A conformal image of the disc, of degree 8

The region is the image of |z| < 1 under f = z + z²/5 − z³/30 − z⁷/70 + z⁸/40. Bound the lowest eigenvalue λ of the continuum −∇² with a hard wall.

Bounds are rounded outwards (lower ones down, upper ones up). Gaps and percentages come from the printed bounds.

Here f′ = 1 + 2z/5 − z²/10 − z⁶/10 + z⁷/5, and 2/5 + 1/10 + 1/10 + 1/5 ≤ 1, so Re f′ > 0 and f is one-to-one. Pulled back to the disc, with z = r exp(iθ), the problem is −∇²ψ = λ|f′|²ψ. The area is π(1 + 2/25 + 1/300 + 1/700 + 1/200) ≤ 1.08977π, so with j = 2.4048255…, Faber–Krahn gives λ ≥ j²/1.08977 ≥ 5.306. The trial state 1 − r² gives λ ≤ 1/(1/6 + 1/150 + 1/6000 + 1/50400 + 1/18000) ≤ 5.762. The torsion function solves −∇²w₁ = |f′|² term by term:

source | term of w₁ | ∫source×w₁/π
1 | (1 − r²)/4 | 0.13206
4r²/25 | (1 − r⁴)/100 | 0.00709
r⁴/100 | (1 − r⁶)/3600 | 0.00022
r¹²/100 | (1 − r¹⁴)/19600 | 0.00005
r¹⁴/25 | (1 − r¹⁶)/6400 | 0.00015
4r/5 × cos θ | (r − r³)/10 × cos θ | 0.00631
−2r³/25 × cos θ | −(r − r⁵)/300 × cos θ | −0.00031
−r¹³/25 × cos θ | −(r − r¹⁵)/5600 × cos θ | −0.00003
−r²/5 × cos 2θ | −(r² − r⁴)/60 × cos 2θ | 1/7200
r⁸/50 × cos 4θ | (r⁴ − r¹⁰)/4200 × cos 4θ | 1×10⁻⁷
−2r⁷/25 × cos 5θ | −(r⁵ − r⁹)/700 × cos 5θ | 3×10⁻⁶
−r⁹/25 × cos 5θ | −(r⁵ − r¹¹)/2400 × cos 5θ | 1×10⁻⁶
−r⁶/5 × cos 6θ | −(r⁶ − r⁸)/140 × cos 6θ | 5×10⁻⁶
4r⁸/25 × cos 6θ | (r⁶ − r¹⁰)/400 × cos 6θ | −3×10⁻⁶
2r⁷/5 × cos 7θ | (r⁷ − r⁹)/80 × cos 7θ | 0.00003

The last column adds up to m₁ ≤ 0.14572. The disc with the same torsional rigidity πm₁ has a lower level (Kohler-Jobin), so λ ≥ j²/√(8m₁) ≥ 5.3562. Iterate −∇²wₙ₊₁ = |f′|²wₙ exactly, with mₙ = ∫|f′|²wₙ/π and m₀ = area/π. Then wₙ has the energy m₂ₙ₋₁/m₂ₙ, an upper bound, and the variance m₂ₙ₋₂/m₂ₙ − (m₂ₙ₋₁/m₂ₙ)². From below, Payne–Rayner's (∫ψ)² ≥ (4π/λ)∫ψ² gives λ²ⁿ⁺¹ ≥ 4/m₂ₙ, and Temple can use λ₂ ≥ 10.6, twice Faber–Krahn's bound (Krahn–Szegő).

n | m₂ₙ₋₁ | m₂ₙ | variance | Payne–Rayner | Temple | upper | Temple's gap/upper | time so far
1 | 0.14571709 | 0.026071614 | 10.56 | 5.3534 | 3.481 | 5.5892 | 38% | 5 ms
2 | 0.0048137497 | 0.00089336757 | 0.15 | 5.3728 | 5.359 | 5.3884 | 0.55% | 40 ms
3 | 0.00016595326 | 3.0833290×10⁻⁵ | 0.00523 | 5.3756 | 5.3812 | 5.3823 | 0.020% | 0.1 s

The best mixtures of the first two, three and four iterates put λ in [5.369, 5.384], [5.381996, 5.382040] and [5.382036, 5.382037]. Against the last upper bound, Faber–Krahn is 1.4% too low, and Kohler-Jobin 0.48%.